A ring of 21 squares around 1/10 of a flux quantum

· · · · · A ·
· · · · · B ·
· C D E F G ·
H I J ○ K L ·
M N ○ ○ ○ O P
· Q R S T U ·

A flux f = 1/10 threads the hole ○, and the lettered unit squares are field-free, with Neumann walls. Bound the lowest eigenvalue λ₁ of the continuum magnetic Laplacian.

Bounds, including those on the difference between two levels, are rounded outwards (lower ones down, upper ones up). Gaps and that difference come from the printed bounds.

For an upper bound, let ψ have constant modulus, and let its phase change only across the strips from the hole to the outside: E, R, S and T of length 1; DJ, FK, KL, MN and OP of length 2; HIJ of length 3. They cross at right angles in J and K, and add like resistors, to Σ1/length = 41/6, so λ₁ ≤ (π/5)²/(21×41/6) ≤ 0.00276.

From below, split ψ into its means on the squares and a remainder, which costs at least π². That gives 1/λ₁ ≤ 1/a + 1/π², where a is the lowest level of the squares' graph Laplacian, with the phase π/5 on QR. Less 0.00159, that matrix has these Gaussian pivots:

square | neighbours | diagonal | pivot
A | B | 0.99841 | 0.998
B | A G | 1.99841 | 0.997
C | D I | 1.99841 | 1.998
D | C E J | 2.99841 | 2.498
E | D F | 1.99841 | 1.598
F | E G K | 2.99841 | 2.373
G | B F L | 2.99841 | 1.574
H | I M | 1.99841 | 1.998
I | C H J N | 3.99841 | 2.864
J | D I | 1.99841 | 0.904
K | F L | 1.99841 | 1.433
L | G K O | 2.99841 | 1.206
M | H N | 1.99841 | 1.350
N | I M Q | 2.99841 | 1.164
O | L P U | 2.99841 | 2.139
P | O | 0.99841 | 0.531
Q | N R | 1.99841 | 1.119
R | Q S | 1.99841 | 1.105
S | R T | 1.99841 | 1.093
T | S U | 1.99841 | 1.084
U | O T | 1.99841 | 0.00013

All 21 are positive, so a > 0.00159 and λ₁ ≥ 0.00158. On Crouzeix–Raviart triangles of diameter h:

h | edges | Liu's bound | linear Ritz | gap/Ritz | time
1 | 144 | 0.00175 | 0.00218 | 20% | 10 ms
1/2 | 540 | 0.00185 | 0.00203 | 8.9% | 20 ms
1/4 | 2088 | 0.001903 | 0.001972 | 3.5% | 40 ms
1/8 | 8208 | 0.001923 | 0.001951 | 1.4% | 0.2 s

Given Liu's bound on a higher level, Lehmann–Goerisch with quartic elements encloses two.

f | graph bound | given | λ₁ | λ₂ | strips' bound
1/16 | 0.000623 | λ₃ ≥ 0.237 | 0.0007576 to 0.0007577 | 0.1350 to 0.1351 | π²/9184 ≤ 0.00108
1/10 | 0.00158 | λ₃ ≥ 0.24 | 0.001936 to 0.001937 | 0.1306 to 0.1307 | 2π²/7175 ≤ 0.00276
1/8 | 0.00248 | λ₃ ≥ 0.243 | 0.003021 to 0.003022 | 0.1268 to 0.1269 | π²/2296 ≤ 0.00430
1/4 | 0.00982 | λ₃ ≥ 0.259 | 0.01191 to 0.01192 | 0.1025 to 0.1026 | π²/574 ≤ 0.0172
3/8 | 0.0212 | λ₃ ≥ 0.27 | 0.02582 to 0.02583 | 0.07666 to 0.07667 | 9π²/2296 ≤ 0.0387
7/16 | 0.0277 | λ₃ ≥ 0.274 | 0.03341 to 0.03343 | 0.06583 to 0.06584 | 7π²/1312 ≤ 0.0527
1/2 | 0.0313 | λ₃ ≥ 0.275 | 0.03757 to 0.03759 | 0.06058 to 0.06059 | 2π²/287 ≤ 0.0688

At f = 1/2 they avoid crossing by 0.0229 to 0.0231, and the lower quartic state has these probabilities, in percent and uncertified:

  ·   ·   ·   ·   · 9.1   ·
  ·   ·   ·   ·   · 8.4   ·
  · 5.8 6.3 6.8 7.1 7.3   ·
4.8 5.1 5.8   ○ 6.5 5.9   ·
4.2 3.6   ○   ○   ○ 3.8 4.0
  · 2.0 0.6 0.1 0.7 2.1   ·